A Delsarte–Yudin test of a cyclic code of length 15 and dimension 5 over GF(2) as a ground state of exp(−2r²) on S¹⁴

N = 32 classical particles lie on the unit sphere in ℝ¹⁵, and r is the chord between two. The energy E sums exp(−2r²) over all 496 pairs, and E₀ is its minimum. The candidate is the sequences of length 15 over GF(2) that obey the linear recurrence with characteristic polynomial z⁵ + z⁴ + z² + 1, with each symbol replaced by ±1 and the whole vector normalized.

Bounds are rounded outwards (lower ones down, upper ones up). Unlike other decimals, differences from a bound (also as percentages) use its printed value.

Words that differ in w places have the inner product 1 − (2/15)w. The code is linear, and listing it gives each word's partners as 15 at w = 7, 15 at w = 8, 1 at w = 15.

With t = x·y = 1 − r²/2, a pair has f(t) = exp(4t − 4). The zonal polynomials of S¹⁴ are P₁ = t, P₂ = (15t² − 1)/14, P₃ = (17t³ − 3t)/14, P₄ = (323t⁴ − 102t² + 3)/224, … Decimals are calculated from unrounded values, and then rounded.
t | partners n | f | P₂ | P₃ | P₄
−1 | 1 | 0.000335463 | 1 | −1 | 1
−1/15 | 15 | 0.0140285 | −1/15 | 47/3375 | 577/50625
1/15 | 15 | 0.023913 | −1/15 | −47/3375 | 577/50625
So E/N = ½ Σ n f = 0.284729. The candidate's structure factors S_k = 1 + Σ n P_k are S₁ = 0, S₂ = 0, S₃ = 0, S₄ = 7904/3375, so it's a 3-design. Any configuration's S_k are sums of squares, and for h = Σ c_k P_k,
2E/N = 32c₀ − h(1) + Σ n (f − h) + Σ_(k≥1) c_k S_k.
A bound needs h ≤ f and c₁, c₂, … ≥ 0.

Interpolating f at its own −1, −1/15, −1/15, 1/15, 1/15 gives Newton coefficients 0.000335463, 0.0146711, 0.044403, 0.0850759, 0.104704, and h = 0.0293681 + 0.107982 P₁ + 0.168375 P₂ + 0.162037 P₃ + 0.0726117 P₄. It proves E₀/N ≥ 0.19970, and misses the candidate by (c₄S₄)/2 ≈ 0.0850.

In an ideal 3-design, the 31 partners would have Σt = −1, Σt² = 17/15, Σt³ = −1. Gauss quadrature puts them at the roots of 120t² + 105t − 1, that is at −0.8844, 0.0094, with weights 1.45, 29.55. Let h touch f nearby. The divided differences of f at −6/7, −6/7, 0, 0 are
order 0: 0.000594036, 0.000594036, 0.0183156, 0.0183156
order 1: 0.00237614, 0.0206752, 0.0732626
order 2: 0.0213489, 0.0613519
order 3: 0.0466702
Newton's products expand as
t + 6/7 = 6/7 + P₁
(t + 6/7)² = 589/735 + (12/7) P₁ + (14/15) P₂
(t + 6/7)²t = 4/35 + (759/833) P₁ + (8/5) P₂ + (14/17) P₃
So h = 0.0250726 + 0.0814985 P₁ + 0.0945979 P₂ + 0.0384343 P₃. The slack f − h = (t + 6/7)²t² f⁽⁴⁾(ξ)/24 is nonnegative, like every derivative of f. Hence E₀/N ≥ (32c₀ − h(1))/2 ≈ (32 × 0.0250726 − 0.239603)/2, and
0.28136 ≤ E₀/N ≤ 0.28473.

These bounds differ by 0.00337, which is 1.8% of the 0.192 saved over random positions. Of the slack, 8.9% comes from t = −1, 35.7% from t = −1/15 and 55.4% from t = 1/15. The best of 100 numerical descents has the candidate's energy, to 0.01% of the gap, so its optimality is left open here.

Lower degrees give 0.249 (degree 1, contacts at −0.032) and 0.2786 (degree 2, contacts at −1, 0.004).